Building the Kantorovich potential of three electrons on 7 sites of a simple cubic lattice

A finite lattice model has three electrons, at most one per site. The sites are A (1,1,0), B (1,1,1), C (3,1,1), D (0,2,1), E (1,2,1), F (1,0,2), G (1,1,2). The screened pair energy 100 exp(−r/5)/r is rounded to w = 82, 53, 41, 34, 29, 25, 17 at squared distances r² = 1, 2, 3, 4, 5, 6, 10. The mean occupations are ρ = A 0.6, B 0.6, C 0.6, D 0.1, E 0.2, F 0.5, G 0.4. A plan is a mixture of configurations (lists of occupied sites) with these means, and V is the least mean repulsion of any plan. No quantum state with these occupations has less.

The pair energies are
   B  C  D  E  F  G
A 82 29 41 53 29 34
B    34 53 82 53 82
C       17 29 25 29
D          82 25 41
E             29 53
F                82

Given any potential u on the sites, call a configuration's repulsion minus its sum of u its net energy. If c is the lowest of the 35 net energies, averaging gives V ≥ c + Σ u_i ρ_i. Start from the Hartree potential Σ_{j≠i} w_ij ρ_j, rounded: u = A 109, B 151, C 69, D 112, E 142, F 105, G 143. The lowest is AEG, with c = 140 − 109 − 142 − 143 = −254, so V ≥ −254 + 346.7 = 92.7.

If every lowest configuration has at most k electrons in a set S, but ρ(S) > k, raising u on S by δ gains δ(ρ(S) − k), until a fuller configuration ties. Each step scans many sets for an S with a large gain. It lists the configurations that are lowest, then one that ties with them soonest and its present net energy.
1. S = ABC has ρ = 1.8 but gets 1 from AEG. ACG has 2 there, at 92 − 109 − 69 − 143 = −229, so δ = 25. Now u = (134, 176, 94, 112, 142, 105, 143), c = −279, V ≥ 112.7.
2. S = ABF has ρ = 1.7 but gets 1 from ACG, AEG. AEF has 2 there, at 111 − 134 − 142 − 105 = −270, so δ = 9. Now u = (143, 185, 94, 112, 142, 114, 143), c = −288, V ≥ 119.
3. S = BFG has ρ = 1.5 but gets 1 from ACG, AEF, AEG. BCF has 2 there, at 112 − 185 − 94 − 114 = −281, so δ = 7. Now u = (143, 192, 94, 112, 142, 121, 150), c = −295, V ≥ 122.5.
4. S = AB has ρ = 1.2 but gets 1 from ACG, AEF, AEG, BCF. ABF has 2 there, at 164 − 143 − 192 − 121 = −292, so δ = 3. Now u = (146, 195, 94, 112, 142, 121, 150), c = −298, V ≥ 123.1.
5. S = D has ρ = 0.1 but gets none from ABF, ACG, AEF, AEG, BCF. BCD has 1 there, at 104 − 195 − 94 − 112 = −297, so δ = 1. Now u = (146, 195, 94, 113, 142, 121, 150), c = −298, V ≥ 123.2.

The lowest configurations can now be mixed into ρ, and such a plan attains the bound:
probability | configuration | repulsion | sum of u
0.3 | BCF | 34 + 53 + 25 = 112 | 410
0.2 | ABF | 82 + 29 + 53 = 164 | 462
0.2 | ACG | 29 + 34 + 29 = 92 | 390
0.2 | AEG | 53 + 34 + 53 = 140 | 438
0.1 | BCD | 34 + 53 + 17 = 104 | 402
Hence V = 0.3·112 + 0.2·164 + 0.2·92 + 0.2·140 + 0.1·104 = 123.2, which is 50.31 below the mean field, Σ_{i<j} w_ij ρ_i ρ_j = 173.51. Relative to that 50.31, the gap was 61% initially, 21% after step 1, 1.4% after step 3 and 0.20% after step 4.

A state with this density exceeds V by its mean net energy above c. The next configurations are BCG (4 above), BEF (4 above), ABG (5 above), ADG (5 above), ABC (8 above) and BCE (12 above). So any state with this density, quantum or classical, whose repulsion is at most 123.6 has at least 90% of its probability on the seven lowest ones.